Is Seidl's plan optimal for four electrons with a softened Coulomb repulsion?

On a continuous line, the unit cells from x = 0 to 11 have constant densities ρ = A 0.7, B 0.6, C 0.5, D 0.45, E 0.4, F 0.3, G 0.3, H 0.25, J 0.2, K 0.15, L 0.15. Pairs at distance d repel with w = 1/√(d² + 12.25). V is the least mean repulsion of any plan, a joint distribution of the 4 positions with density ρ.

Bounds on V are rounded outwards (lower ones down, upper ones up), and percentages come from the printed numbers. Numbers after “at least” are rounded down, and those after “within” up, as is the constant κ.

With ∫xρ = 16.05 and ∫x²ρ ≈ 98.93, the mean d² of a pair is at most (2/3)(98.93 − 257.6/4) ≈ 23.0, which would need a fixed centre of mass. As w is falling and convex in d², V ≥ 1.010.

The running totals of ρ are 0.7, 1.3, 1.8, 2.25, 2.65, 2.95, 3.25, 3.5, 3.7, 3.85, 4. Seidl's plan puts particles where they reach t, t + 1, t + 2 and t + 3, for t uniform in (0, 1), moving linearly through
t | positions | repulsion, at the unrounded positions
0 | 0, 1.5, 3.44, 6.17 | 1.254
0.25 | 0.36, 1.92, 4, 7 | 1.217
0.3 | 0.43, 2, 4.13, 7.2 | 1.207
0.5 | 0.71, 2.4, 4.63, 8 | 1.170
0.65 | 0.93, 2.7, 5, 8.75 | 1.135
0.7 | 1, 2.8, 5.17, 9 | 1.122
0.8 | 1.17, 3, 5.5, 9.67 | 1.090
0.85 | 1.25, 3.11, 5.67, 10 | 1.076
0.95 | 1.42, 3.33, 6, 10.67 | 1.047
1 | 1.5, 3.44, 6.17, 11 | 1.033
Integrating over t gives V ≤ 1.159099. The plan would be optimal if w were convex in d, but w is concave below d ≈ 2.47. The tangent at d = 4.46 stays under w down to 0, and using it on that stretch makes w convex and gives V ≥ 1.132730. The two differ because neighbours come within 1.50.

A plan on cell centres becomes a continuous one, with the same distances, when all particles slide together across their cells. This one gives V ≤ 1.1613:
probability | cells | d | repulsion, rounded
0.05 | ACDG | 2, 3, 6, 1, 4, 3 | 0.248069 + 0.216930 + 0.143963 + 0.274721 + 0.188144 + 0.216930 = 1.288757
0.05 | ACEG | 2, 4, 6, 2, 4, 2 | 0.248069 + 0.188144 + 0.143963 + 0.248069 + 0.188144 + 0.248069 = 1.264458
0.05 | ACEH | 2, 4, 7, 2, 5, 3 | 0.248069 + 0.188144 + 0.127775 + 0.248069 + 0.163846 + 0.216930 = 1.192833
0.2 | ACEJ | 2, 4, 8, 2, 6, 4 | 0.248069 + 0.188144 + 0.114520 + 0.248069 + 0.143963 + 0.188144 = 1.130909
0.15 | ACFL | 2, 5, 10, 3, 8, 5 | 0.248069 + 0.163846 + 0.094386 + 0.216930 + 0.114520 + 0.163846 = 1.001597
0.2 | ADDH | 3, 3, 7, 0, 4, 4 | 0.216930 + 0.216930 + 0.127775 + 0.285714 + 0.188144 + 0.188144 = 1.223637
0.1 | BBEG | 0, 3, 5, 3, 5, 2 | 0.285714 + 0.216930 + 0.163846 + 0.216930 + 0.163846 + 0.248069 = 1.295335
0.15 | BBFK | 0, 4, 8, 4, 8, 4 | 0.285714 + 0.188144 + 0.114520 + 0.188144 + 0.114520 + 0.188144 = 1.079186
0.05 | BBGG | 0, 5, 5, 5, 5, 0 | 0.285714 + 0.163846 + 0.163846 + 0.163846 + 0.163846 + 0.285714 = 1.226812

For a lower bound, take any plan and round each coordinate up or down at random, independently and without bias, to a mesh of spacing h. That adds a variance of h²/6 on average, so if w″ ≤ κ the repulsion rises by at most κh²/6 for each pair, or κh² in all. Here w″ peaks at d² = 18.375, and κ = 0.00473 suffices. Whatever the plan, each cell's weight goes equally to its ends, giving node occupations m. So for any potential u on the nodes, the rounded plan costs at least the mesh bound, Σmu + min(repulsion − Σu), minimized over all their configurations. For h = 1, with an optimal u rounded:
x = 0, 1, 2, 3, 4, 5, 6, 7, 8, 9, 10, 11: m = 0.35, 0.65, 0.55, 0.475, 0.425, 0.35, 0.3, 0.275, 0.225, 0.175, 0.15, 0.075; u = 0.223, 0.2946, 0.3346, 0.3544, 0.3434, 0.3138, 0.2826, 0.2219, 0.1555, 0.0973, 0.0467, 0
Rounded down, Σmu is 1.08250 and the minimum is 0.06993, with particles at 1, 1, 4 and 7.

Finer meshes, with upper bounds from sliding plans across cells of side h (the best of which stands for V in gap/V), give
h | nodes | mesh bound | κh², rounded up | V ≥ | V ≤ | gap/V | time
1 | 12 | 1.1524 | 0.0048 | 1.1476 | 1.1613 | 1.2% | 0.03 s
1/2 | 23 | 1.1555 | 0.0012 | 1.1543 | 1.1575 | 0.28% | 0.04 s
1/4 | 45 | 1.15616 | 0.00030 | 1.15586 | 1.15668 | 0.071% | 0.2 s
1/8 | 89 | 1.156332 | 0.000074 | 1.156258 | 1.156454 | 0.017% | 2 s

In the finest mesh plan, particles can coincide, and the centre of mass has variance 0.33, against 0.62 in Seidl's. A particle's mean distance to its nearest neighbour, by its cell, is (uncertified)
cell | A | B | C | D | E | F | G | H | J | K | L
Seidl's plan | 1.62 | 1.70 | 1.71 | 1.96 | 2.20 | 2.49 | 2.83 | 3.19 | 3.62 | 4.08 | 4.58
mesh plan | 2.10 | 0.68 | 1.77 | 0.60 | 2.45 | 2.65 | 1.62 | 3.60 | 3.92 | 4.33 | 4.82

The best of these bounds are 1.156258 ≤ V ≤ 1.156454, so Seidl's plan is too high by at least 0.22%. Changing the range in w = 1/√(d² + s), and taking the better of the mesh h = 1/8 and the bounds from Seidl's plan:
s | V ≥ | V ≤ | Seidl's plan | which is
1 | 1.7480 | 1.7481 | 1.7481 | optimal, as the tangent at d = 1.28 leaves w unchanged at all its distances
4 | 1.48447 | 1.48504 | 1.48504 | within 0.039%, but not proved optimal
30.25 | 0.87095 | 0.87104 | 0.87579 | too high by at least 0.54%
110.25 | 0.52507 | 0.52510 | 0.52718 | too high by at least 0.39%